Bound states of a waveguide link with two leads

· A · B C
← D E F ·
· ↓ · · ·

The lettered columns are 2, 2, 2 and 2 wide, and the rows, from the top, 1 and 2 high. Each arrow continues its row or column to infinity. With hard walls, bound the eigenvalues λₙ of −∇² below the continuum.

Bounds are rounded outwards (lower ones down, upper ones up). Gaps and binding energies come from the printed numbers.

The leads are 2 wide, so the continuum's edge is π²/4 = 2.467401. Cutting off the leads and separating these pieces, with Neumann conditions on all sides that aren't entirely wall, can only lower any level that lies below the edge:

piece | size | hard on | levels/π²
AD | 2×3 | top | 0 + (1/6)² = 1/36; too high: 0 + (1/2)² = 1/4
BC | 4×1 | left, right, top | too high: (1/4)² + (1/2)² = 5/16
E | 2×2 | bottom, top | too high: 0 + (1/2)² = 1/4
F | 2×2 | right, bottom | (1/4)² + (1/4)² = 1/8; too high: (1/4)² + (3/4)² = 5/8

With two values below 1/4, at most two levels lie there. Hard walls around DEF give 5/18, too high to show binding.

Cut each lead off. A hard wall at the cut raises the levels. A Robin wall with the coefficient κ = √(t − ε), where t is that lead's threshold, can only lower any level that lies below the energy ε. With ε at the edge, finite elements (Lehmann–Goerisch from below, Ritz from above) bracket the count:

lead kept, in widths | Robin levels ≥ | hard levels ≤ | count | time
0 | 0.7982, 2.449, 3.221 | 2.341, 2.714 | 1 to 2 | 0.5 s
1/2 | 1.585, 2.473 | 1.789, 2.503 | 1 | 0.6 s
3/2 | 1.671, 2.473 | 1.678, 2.484 | 1 | 0.7 s

Putting ε at the level gives the lower bound below, and trial tails that decay at the rate κ give the upper one. Binding is the edge minus the upper bound.

n | κ | lower | upper | binding/edge | gap/binding
1 | 0.8904 | 1.67426 | 1.67430 | 32.1% | 0.0050%

So exactly one level lies below the edge. The maps give the trial probabilities in percent (uncertified).

n = 1, with 19% in the leads:
 4  · <1 <1
68  9 <1  ·